Weighted Anderson clusters for a spin-1 Heisenberg strip with two sites, three triangles and one hexagon per cell

Each cell n ∈ ℤ has spins aₙ and bₙ of length 1 (ħ = 1), and

H = Σₙ [aₙ·bₙ + bₙ·aₙ₊₂ + aₙ·aₙ₊₁ + aₙ·aₙ₊₂ + bₙ·bₙ₊₂].

Bound the ground-state energy per cell, e, by sharing each coupling among its copies in a finite cluster, equally and then optimally.

Gaps come from the printed, rounded bounds.

If the translates of K add up to H, then e is at least K's lowest level. All bounds are verified and rounded outwards. On the consecutive sites a₁, b₁, a₂, b₂, a₃, b₃ (written a₁…b₃), equal shares give

K = (1/3) (a₁·b₁ + a₂·b₂ + a₃·b₃) + b₁·a₃ + (1/2) (a₁·a₂ + a₂·a₃) + a₁·a₃ + b₁·b₃.

The lowest sectors of K begin at −4.817 for total spin 0 (15 multiplets), −4.755 for 1 (36), −4.153 for 2 (40) and −3.245 for 3 (29). So e ≥ −4.817.

The lowest multiplet has ⟨a₁·b₁⟩ = 0.68, ⟨a₂·b₂⟩ = −1.94 and ⟨a₃·b₃⟩ = 0.69; ⟨a₁·a₂⟩ = −0.43 and ⟨a₂·a₃⟩ = 0.23. To first order, moving part of a positive coupling to a copy with a higher mean raises the level. Optimizing and rounding gives

K = 0.2 a₁·b₁ + 0.8 a₃·b₃ + b₁·a₃ + 0.4 a₁·a₂ + 0.6 a₂·a₃ + a₁·a₃ + b₁·b₃.

The lowest sectors of K begin at −4.129 for total spin 0, −4.129 for 1, −4.129 for 2 and −3.904 for 3. So e ≥ −4.129. These shares leave b₂ out altogether. This cluster's −4.107 in the table below uses the shares before rounding.

Matrix-product states of bond dimension χ give e ≤ −2.768 (χ = 2), −2.967 (χ = 4), −3.095 (χ = 8), −3.175 (χ = 16), −3.207 (χ = 32) and −3.220 (χ = 48). For 5 of the 8 clusters tried, picked by their results, the table has the lower bound with equal shares, that level's total spin, and the bound with optimized shares. A gap is the distance to −3.220 as a fraction of |e| ≈ 3.220.

cluster | spins | states | equal shares | total spin | gap | optimized | gap | time
a₁…b₃ | 6 | 729 | −4.817 | 0 | 50% | −4.107 | 28% | 0.07 s
a₁…a₄ | 7 | 2187 | −4.623 | 0 | 44% | −4.014 | 25% | 0.2 s
a₁…b₄ | 8 | 6561 | −4.279 | 0 | 33% | −4.00001 | 24% | 0.3 s
a₁…a₅ | 9 | 19683 | −4.293 | 0 | 33% | −3.746 | 16% | 2 s
b₁…b₅ | 9 | 19683 | −4.154 | 1 | 29% | −3.728 | 16% | 2 s

So −3.728 ≤ e ≤ −3.220. The lower bound comes from the row b₁…b₅, by a separate certificate that is not printed. Optimized, a₁…b₃ already beats the −4.154 of nine spins with equal shares. On a₁…a₄ optimizing gains 0.609. With the rest kept equal, reweighting aₙ·bₙ alone recovers 9% of the unrounded gain; bₙ·aₙ₊₂ alone, 40%; aₙ·aₙ₊₁ alone, 14%; aₙ·aₙ₊₂ alone, 24% (separate gains need not add up).

On b₁…b₅, the rounded shares below, listed from left to right, prove e ≥ −3.730. This cluster's −3.728 in the table above uses the shares before rounding. At the optimum, some state of the lowest level gives all copies of a term one mean. The means are uncertified.

term | copies' means at equal shares | new shares | common mean at the optimum | trial state
aₙ·bₙ | −0.83, 0.43, −0.78, 0.13 | 0.08, 0.62, 0.07, 0.23 | −0.324 | −0.571
bₙ·aₙ₊₂ | −1.05, 0.67, −0.65 | 0.3, 0.13, 0.57 | −0.408 | −0.555
aₙ·aₙ₊₁ | −0.98, 0.80, −1.11 | 0.23, 0.48, 0.29 | −0.364 | −0.588
aₙ·aₙ₊₂ | −1.65, −1.55 | 0.34, 0.66 | −1.385 | −0.640
bₙ·bₙ₊₂ | −1.32, −1.86, −1.38 | 0.49, 0.06, 0.45 | −1.246 | −0.867

With coupling J on bₙ·bₙ₊₂, the cluster a₁…b₃ has these rounded best shares. The upper bounds use χ ≤ 16.

J | equal-share bound | shares of aₙ·bₙ | aₙ·aₙ₊₁ | e ≥ | e ≤
0.25 | −3.718 | 0.5, 0, 0.5 | 0.4, 0.6 | −3.261 | −2.779
0.5 | −4.033 | 0.4, 0, 0.6 | 0.4, 0.6 | −3.471 | −2.833
1.5 | −5.763 | 0, 0, 1 | 0.5, 0.5 | −5 | −3.653
2 | −6.739 | 0, 0, 1 | 0.5, 0.5 | −6 | −4.239